Certifying the spin gap of a bow tie in the Hubbard model

The five sites have one orbital each, and the six bonds are 1–2–3, 4–5, 1–3, 1–4 and 1–5. The Hamiltonian is H = −t Σ hᵢⱼ + U Σ nᵢ↑nᵢ↓, where hᵢⱼ = Σσ (c†ᵢσ cⱼσ + h.c.) hops along a bond. Here t = 1 and U = 3, so energies are in units of t.

For five electrons in this finite lattice model, E(S) is the lowest energy with total spin S. Which spin lies lowest, and by how much?

Bounds are rounded outwards (lower ones down, upper ones up, after a tiny safety margin that can shift even round values). Gaps and percentages come from the rounded numbers.

The one-electron levels are −2.562, −1, 1 (twice) and 1.562, so five free electrons leave an open shell, with one in the two orbitals at 1. That level is spanned by |2⟩ − |3⟩ and |4⟩ − |5⟩, which share no site. The odd ring on sites 1, 4 and 5 puts the graph outside Lieb's theorem.

S | multiplets | free electrons | E(S) ≤ (numerical eigenvector)
1/2 | 75 | −6.12 | −3.242
3/2 | 24 | −4.12 | −2.421
5/2 | 1 | 0.00 | 0.001

The trial states suggest Δ = E(3/2) − E(1/2) ≈ 0.821, but a positive lower bound on Δ needs a lower bound on E(3/2) above −3.242. We minimize ⟨H⟩ over moments for which ⟨A†B⟩ is a positive semidefinite matrix, and verify the dual solution in interval arithmetic. The sector enters as ⟨A†Z⟩ = 0 for Z = Σnᵢ − 5 and the total Sᶻ − S and S⁺, which annihilate a multiplet's top state. Operators that lead to an impossible sector are set to annihilate the state. Moments are averaged over the eight permutations of the sites that preserve H. Rung 0 draws A and B from 1, cᵢσ, nᵢ, nᵢ↑nᵢ↓, cᵢ↑cᵢ↓ and the spins Sᵢ, and each later rung adds a family, all together with adjoints, spin-rotated images and i ↔ j.

rung | added | moments | seconds | E(1/2) ≥ | E(3/2) ≥ | Δ ≥ | Δ ≤
0 | – | 39 and 39 | 0.1 | −6.001 | −4.001 | −0.759 | 3.580
1 | nᵢ↓cᵢ↑ on the 5 sites | 53 and 53 | 0.1 | −3.885 | −2.560 | 0.682 | 1.464
2 | Sᶻᵢcⱼ↑ + S⁻ᵢcⱼ↓ on the 6 bonds | 100 and 100 | 0.2 | −3.381 | −2.438 | 0.804 | 0.960
3 | Sᶻᵢcₖ↑ + S⁻ᵢcₖ↓ on the 4 pairs i, k two bonds apart | 137 and 137 | 0.3 | −3.370 | −2.431 | 0.811 | 0.949
4 | c†ⱼ↓cᵢ↑cᵢ↓ on the 6 bonds | 196 and 196 | 0.5 | −3.319 | −2.422 | 0.820 | 0.898
5 | nᵢcⱼ↑ on the 6 bonds | 256 and 256 | 0.7 | −3.268 | −2.422 | 0.820 | 0.847
6 | c†ᵢσ cⱼσ′ and cᵢσ cⱼσ′ on the 6 bonds | 277 and 277 | 0.7 | −3.267 | −2.422 | 0.820 | 0.846
7 | the spin-½ parts of c†cc, one factor per site, on the 6 connected triples | 370 and 370 | 1.7 | −3.246 | −2.422 | 0.820 | 0.825

Rung 1 is the first to prove Δ > 0, and the last bracket is 0.61% as wide as the expected gap. For the other spins, a certified diagonalization gives E(5/2) ≥ −0.001. So the ground state is a doublet, and these bounds put every other spin at least 0.820 higher. Here the sectors are small enough for verified Cholesky factorizations of H − E. With the numerical eigenvectors they give −3.2421 ≤ E(1/2) ≤ −3.2420 and −2.4213 ≤ E(3/2) ≤ −2.4212, so 0.8207 ≤ Δ ≤ 0.8209. The differences of each rung's two lower bounds, 1.325, 0.943, 0.939, 0.897, 0.846, 0.845 and 0.824 from rung 1 on, are only estimates. At rung 7, a rotation-invariant mixture with only ⟨S²⟩ ≥ 15/4 has 166 moments and gives E(3/2) ≥ −2.422, with no loss at these digits. Keeping Sᶻ = 3/2 but dropping the condition on S⁺ gives −2.422, with no loss at these digits.

Some uncertified moments at rung 7, beside the symmetry-averaged trial states', are:

moment | S = 1/2, optimum | S = 1/2, trial | S = 3/2, optimum | S = 3/2, trial
⟨Sᶻ₁⟩ | −0.066 | −0.067 | −0.139 | −0.139
⟨Sᶻ₂⟩ | 0.141 | 0.142 | 0.410 | 0.410
⟨h₁₂⟩ | 0.869 | 0.870 | 0.889 | 0.889
⟨h₂₃⟩ | 0.908 | 0.910 | 0.063 | 0.063
electrons per orbital at −2.562 | 1.912 | 1.912 | 1.893 | 1.893
electrons per orbital at −1.000 | 1.786 | 1.789 | 1.000 | 1.000
electrons per orbital at 1.000 | 0.571 | 0.570 | 1.000 | 1.000
electrons per orbital at 1.562 | 0.160 | 0.158 | 0.107 | 0.107

For other values of U the first rungs give these lower bounds on Δ.

U | E(1/2) ≤ | E(3/2) ≤ | difference | rung 1 | rung 2 | rung 3 | rung 4 | rung 5 | rung 6 | rung 7
−8 | −19.209 | −11.224 | 7.985 | 7.607 | 7.758 | 7.828 | 7.879 | 7.984 | 7.984 | 7.984
−2 | −8.805 | −5.670 | 3.135 | 3.070 | 3.106 | 3.128 | 3.134 | 3.134 | 3.134 | 3.134
1 | −4.991 | −3.459 | 1.532 | 1.507 | 1.530 | 1.531 | 1.531 | 1.531 | 1.531 | 1.531
2 | −4.024 | −2.890 | 1.134 | 1.054 | 1.129 | 1.132 | 1.133 | 1.133 | 1.133 | 1.133
4 | −2.646 | −2.045 | 0.601 | 0.406 | 0.569 | 0.580 | 0.599 | 0.600 | 0.600 | 0.600
8 | −1.446 | −1.186 | 0.260 | 0.011 | 0.227 | 0.244 | 0.258 | 0.259 | 0.259 | 0.259
16 | −0.742 | −0.617 | 0.125 | −0.022 | 0.111 | 0.122 | 0.124 | 0.124 | 0.124 | 0.124